Lower bounds from spin-reflection positivity for an octahedron in the attractive Hubbard model

The six sites have one orbital each, and the 12 bonds are 1–2–3–4–5, 1–4, 1–5, 1–6, 2–5, 2–6, 3–5, 3–6 and 4–6. The Hamiltonian is H = −t Σ hᵢⱼ + U Σ nᵢ↑nᵢ↓, where hᵢⱼ = Σσ (c†ᵢσ cⱼσ + h.c.) hops along a bond. Here t = 1 and U = −6, so energies are in units of t.

E(N) is the lowest energy of this finite lattice model with N electrons. We certify E(4) and its even neighbours.

Bounds are rounded outwards (lower ones down, upper ones up), unless marked ≈. Differences and percentages come from the printed numbers.

Every multiplet of 4 electrons has a state with two of each spin. Its amplitudes form a 15×15 matrix W, indexed by the up and down occupations a and b. H acts as L(W) = TW + WT + D∘W, where T is the one-body operator for two spinless fermions, ∘ multiplies entries and D(a, b) = −6a·b. So D is minus a Gram matrix.

Replacing a Hermitian W by |W| can't raise that term and changes no other, so some lowest state has W₀ ⪰ 0 (Lieb). If W ≻ 0 and L(W) ⪰ eW, then E(4) tr(W₀W) = tr(W₀L(W)) ≥ e tr(W₀W). This matrix form of Barta's bound needs only 15×15 factorizations for 225 amplitudes. The one-electron levels are −4, 0 (three times) and 2 (twice). W = 1 has L(W) = 2T − 12, so the lowest two give e ≈ 2×(−4.000) − 12 = −20.000. The best determinant found gives −15.19273 and a converged Lanczos vector −16.02759. Errors below are measured from the latter, as shares of the correlation energy between the two, 0.83486.

The matrix exp(−βT) is a number-projected BCS state, and multiplying its entries by exp(−gD), a Gutzwiller factor, keeps it positive. With tr W² = 1 and δ = 10⁻⁷ added to the diagonal, the largest e and the Rayleigh quotient bracket E(4) (a dash is below −100):

β | g = 0 | g = 0.05 | g = 0.1 | g = 0.2 | g = 0.3
0.15 | [−17.5, −15.05] | [−18.0, −14.4] | [−18.4, −13.9] | [−19.0, −13.1] | [−19.5, −12.6]
0.3 | [−19.1, −15.90] | [−16.72, −15.70] | [−17.3, −15.22] | [−18.3, −14.0] | [−19.0, −13.2]
0.4 | [−32, −15.78] | [−16.57, −15.932] | [−16.81, −15.64] | [−18.0, −14.5] | [−18.8, −13.5]
0.7 | [–, −15.02] | [−23.6, −15.80] | [−16.23, −15.998] | [−17.4, −15.19] | [−18.5, −14.0]
1.5 | [–, −14.2] | [−34, −15.41] | [−18.8, −15.953] | [−17.2, −15.45] | [−18.4, −14.2]
3 | [–, −14.0] | [−38, −15.30] | [−20.1, −15.91] | [−17.2, −15.47] | [−18.4, −14.3]

The best lower bound here, at β = 0.7 and g = 0.1, errs by 24%, and the best upper bound, at the same point, by 3.5%. Lanczos vectors grown from W = 1 needn't be positive, so δ is tuned for their lower bounds.

steps | least eigenvalue of W | δ | E(4) ≥ | error | E(4) ≤ | error
4 | 0.05 | 0.03 | −16.44 | 49% | −15.951 | 9.2%

After 7 Lanczos steps, W's eigenvalues begin 0.523, 0.523, 0.523, 0.220 and 0.220. With δ = 10⁻⁷ it proves −16.02760 ≤ E(4) ≤ −16.02759, in <0.01 s. Other sectors go the same way.

N | size of W | free electrons | E(N) ≥ | E(N) ≤ | E(N) − E(N − 2)
2 | 6 | −8.000 | −9.8191 | −9.8190 | –
4 | 15 | −8.000 | −16.0276 | −16.0275 | [−6.2086, −6.2084]
6 | 20 | −8.000 | −21.7022 | −21.7021 | [−5.6747, −5.6745]
8 | 15 | −8.000 | −27.0723 | −27.0722 | [−5.3702, −5.3700]

So at N = 4 the next pair costs 0.5337 to 0.5341 more than the last, against 0.000 for free electrons.